Both sides of a second-order energy for a Morse-like well

(a) A particle on the line has H = −d²/dx² + V with V = 4e^(−2x) − 8e^(−x) (ħ²/2m = 1). E₀ is its lowest energy. Put y = e^(−x) > 0, so that y′ = −y and V = 4y² − 8y. Adding εO to V, with O = y and small ε > 0, changes E₀ by ε⟨O⟩ − ε²χ to second order. Enclose χ.
(b) As in (a), with V = 4e^(−2x) − 10e^(−x) (which becomes 4y² − 10y).
(c) As in (a), with V = 4e^(−2x) − 18e^(−x) (which becomes 4y² − 18y).

Bounds are rounded outwards (lower ones down, upper ones up). Percentages come from the rounded numbers as printed.

(a) This is the Morse problem, with the state φ = y^(3/2) e^(−2y) and a gap Δ = 2 above it. Averaging over the normalized φ², ⟨yⁿ⁺¹⟩/⟨yⁿ⟩ = (n + 3)/4, so ⟨y⟩ = 3/4 and ⟨y²⟩ = 3/4. Then Q = O − ⟨O⟩ = y − 3/4 has the variance ⟨y² − 3y/2 + 9/16⟩ = 3/4 − 9/8 + 9/16 = 3/16, and χ = (Qφ, (H − E₀)⁻¹Qφ) ≤ ⟨Q²⟩/Δ = 3/32 < 0.0938.

For any g let J = 2⟨gQ⟩ − ⟨g′²⟩, with g′ = dg/dx, and Rφ = Qφ − (H − E₀)gφ. Then ⟨R⟩ = 0 and χ − J = (Rφ, (H − E₀)⁻¹Rφ), so J ≤ χ ≤ J + ⟨R²⟩/Δ.

Take g = y/4, so that R = −y² + 2y − 3/4. With ⟨y³⟩ = 15/16 and ⟨y⁴⟩ = 45/32 as well,
  ⟨gQ⟩ = ⟨y²/4 − 3y/16⟩ = 3/16 − 9/64 = 3/64
  ⟨g′²⟩ = ⟨y²/16⟩ = 3/64
  ⟨R²⟩ = ⟨y⁴ − 4y³ + 11y²/2 − 3y + 9/16⟩ = 45/32 − 15/4 + 33/8 − 9/4 + 9/16 = 3/32
so χ ≥ 3/32 − 3/64 = 3/64 > 0.0468 and χ ≤ 3/64 + 3/64 = 3/32 < 0.0938.

Take g = y/2 − y²/10, so that R = 4y³/5 − 3y² + 3y − 3/4. With ⟨y⁵⟩ = 315/128 and ⟨y⁶⟩ = 315/64 as well,
  ⟨gQ⟩ = ⟨−y³/10 + 23y²/40 − 3y/8⟩ = −3/32 + 69/160 − 9/32 = 9/160
  ⟨g′²⟩ = ⟨y⁴/25 − y³/5 + y²/4⟩ = 9/160 − 3/16 + 3/16 = 9/160
  ⟨R²⟩ = ⟨16y⁶/25 − 24y⁵/5 + 69y⁴/5 − 96y³/5 + 27y²/2 − 9y/2 + 9/16⟩ = 63/20 − 189/16 + 621/32 − 18 + 81/8 − 27/8 + 9/16 = 9/160
so χ ≥ 9/80 − 9/160 = 9/160 > 0.0562 and χ ≤ 9/160 + 9/320 = 27/320 < 0.0844.

So 0.0562 ≤ χ ≤ 0.0844, a gap of 45% of χ itself. Numerically (uncertified) χ ≈ 0.06250. On the same scale the lower bounds 0.0468 and 0.0562 miss it by 25% and 10%, and the upper bounds 0.0938, 0.0938 and 0.0844 by 50%, 50% and 35%.

(b) This is the Morse problem, with the state φ = y² e^(−2y) and a gap Δ = 3 above it. Averaging over the normalized φ², ⟨yⁿ⁺¹⟩/⟨yⁿ⟩ = (n + 4)/4, so ⟨y⟩ = 1 and ⟨y²⟩ = 5/4. Then Q = O − ⟨O⟩ = y − 1 has the variance ⟨y² − 2y + 1⟩ = 5/4 − 2 + 1 = 1/4, and χ = (Qφ, (H − E₀)⁻¹Qφ) ≤ ⟨Q²⟩/Δ = 1/12 < 0.0834.

Take g = y/5, so that R = −4y²/5 + 2y − 1. With ⟨y³⟩ = 15/8 and ⟨y⁴⟩ = 105/32 as well,
  ⟨gQ⟩ = ⟨y²/5 − y/5⟩ = 1/4 − 1/5 = 1/20
  ⟨g′²⟩ = ⟨y²/25⟩ = 1/20
  ⟨R²⟩ = ⟨16y⁴/25 − 16y³/5 + 28y²/5 − 4y + 1⟩ = 21/10 − 6 + 7 − 4 + 1 = 1/10
so χ ≥ 1/10 − 1/20 = 1/20 = 0.05 and χ ≤ 1/20 + 1/30 = 1/12 < 0.0834.

Take g = y/2 − y²/10, so that R = 4y³/5 − 16y²/5 + 7y/2 − 1. With ⟨y⁵⟩ = 105/16 and ⟨y⁶⟩ = 945/64 as well,
  ⟨gQ⟩ = ⟨−y³/10 + 3y²/5 − y/2⟩ = −3/16 + 3/4 − 1/2 = 1/16
  ⟨g′²⟩ = ⟨y⁴/25 − y³/5 + y²/4⟩ = 21/160 − 3/8 + 5/16 = 11/160
  ⟨R²⟩ = ⟨16y⁶/25 − 128y⁵/25 + 396y⁴/25 − 24y³ + 373y²/20 − 7y + 1⟩ = 189/20 − 168/5 + 2079/40 − 45 + 373/16 − 7 + 1 = 11/80
so χ ≥ 1/8 − 11/160 = 9/160 > 0.0562 and χ ≤ 9/160 + 11/240 = 49/480 < 0.1021.

So 0.0562 ≤ χ ≤ 0.0834, a gap of 44% of χ itself. Numerically (uncertified) χ ≈ 0.06250. On the same scale the lower bounds 0.0500 and 0.0562 miss it by 20% and 10%, and the upper bounds 0.0834, 0.0834 and 0.1021 by 33%, 33% and 63%.

(c) This is the Morse problem, with the state φ = y⁴ e^(−2y) and a gap Δ = 7 above it. Averaging over the normalized φ², ⟨yⁿ⁺¹⟩/⟨yⁿ⟩ = (n + 8)/4, so ⟨y⟩ = 2 and ⟨y²⟩ = 9/2. Then Q = O − ⟨O⟩ = y − 2 has the variance ⟨y² − 4y + 4⟩ = 9/2 − 8 + 4 = 1/2, and χ = (Qφ, (H − E₀)⁻¹Qφ) ≤ ⟨Q²⟩/Δ = 1/14 < 0.0715.

Take g = y/9, so that R = −4y²/9 + 2y − 2. With ⟨y³⟩ = 45/4 and ⟨y⁴⟩ = 495/16 as well,
  ⟨gQ⟩ = ⟨y²/9 − 2y/9⟩ = 1/2 − 4/9 = 1/18
  ⟨g′²⟩ = ⟨y²/81⟩ = 1/18
  ⟨R²⟩ = ⟨16y⁴/81 − 16y³/9 + 52y²/9 − 8y + 4⟩ = 55/9 − 20 + 26 − 16 + 4 = 1/9
so χ ≥ 1/9 − 1/18 = 1/18 > 0.0555 and χ ≤ 1/18 + 1/63 = 1/14 < 0.0715.

Take g = y/4 − y²/40, so that R = y³/5 − 3y²/2 + 13y/4 − 2. With ⟨y⁵⟩ = 1485/16 and ⟨y⁶⟩ = 19305/64 as well,
  ⟨gQ⟩ = ⟨−y³/40 + 3y²/10 − y/2⟩ = −9/32 + 27/20 − 1 = 11/160
  ⟨g′²⟩ = ⟨y⁴/400 − y³/40 + y²/16⟩ = 99/1280 − 9/32 + 9/32 = 99/1280
  ⟨R²⟩ = ⟨y⁶/25 − 3y⁵/5 + 71y⁴/20 − 211y³/20 + 265y²/16 − 13y + 4⟩ = 3861/320 − 891/16 + 7029/64 − 1899/16 + 2385/32 − 26 + 4 = 1/20
so χ ≥ 11/80 − 99/1280 = 77/1280 > 0.0601 and χ ≤ 77/1280 + 1/140 = 603/8960 < 0.0673.

So 0.0601 ≤ χ ≤ 0.0673, a gap of 12% of χ itself. Numerically (uncertified) χ ≈ 0.06250. On the same scale the lower bounds 0.0555 and 0.0601 miss it by 11% and 3.8%, and the upper bounds 0.0715, 0.0715 and 0.0673 by 14%, 14% and 7.7%.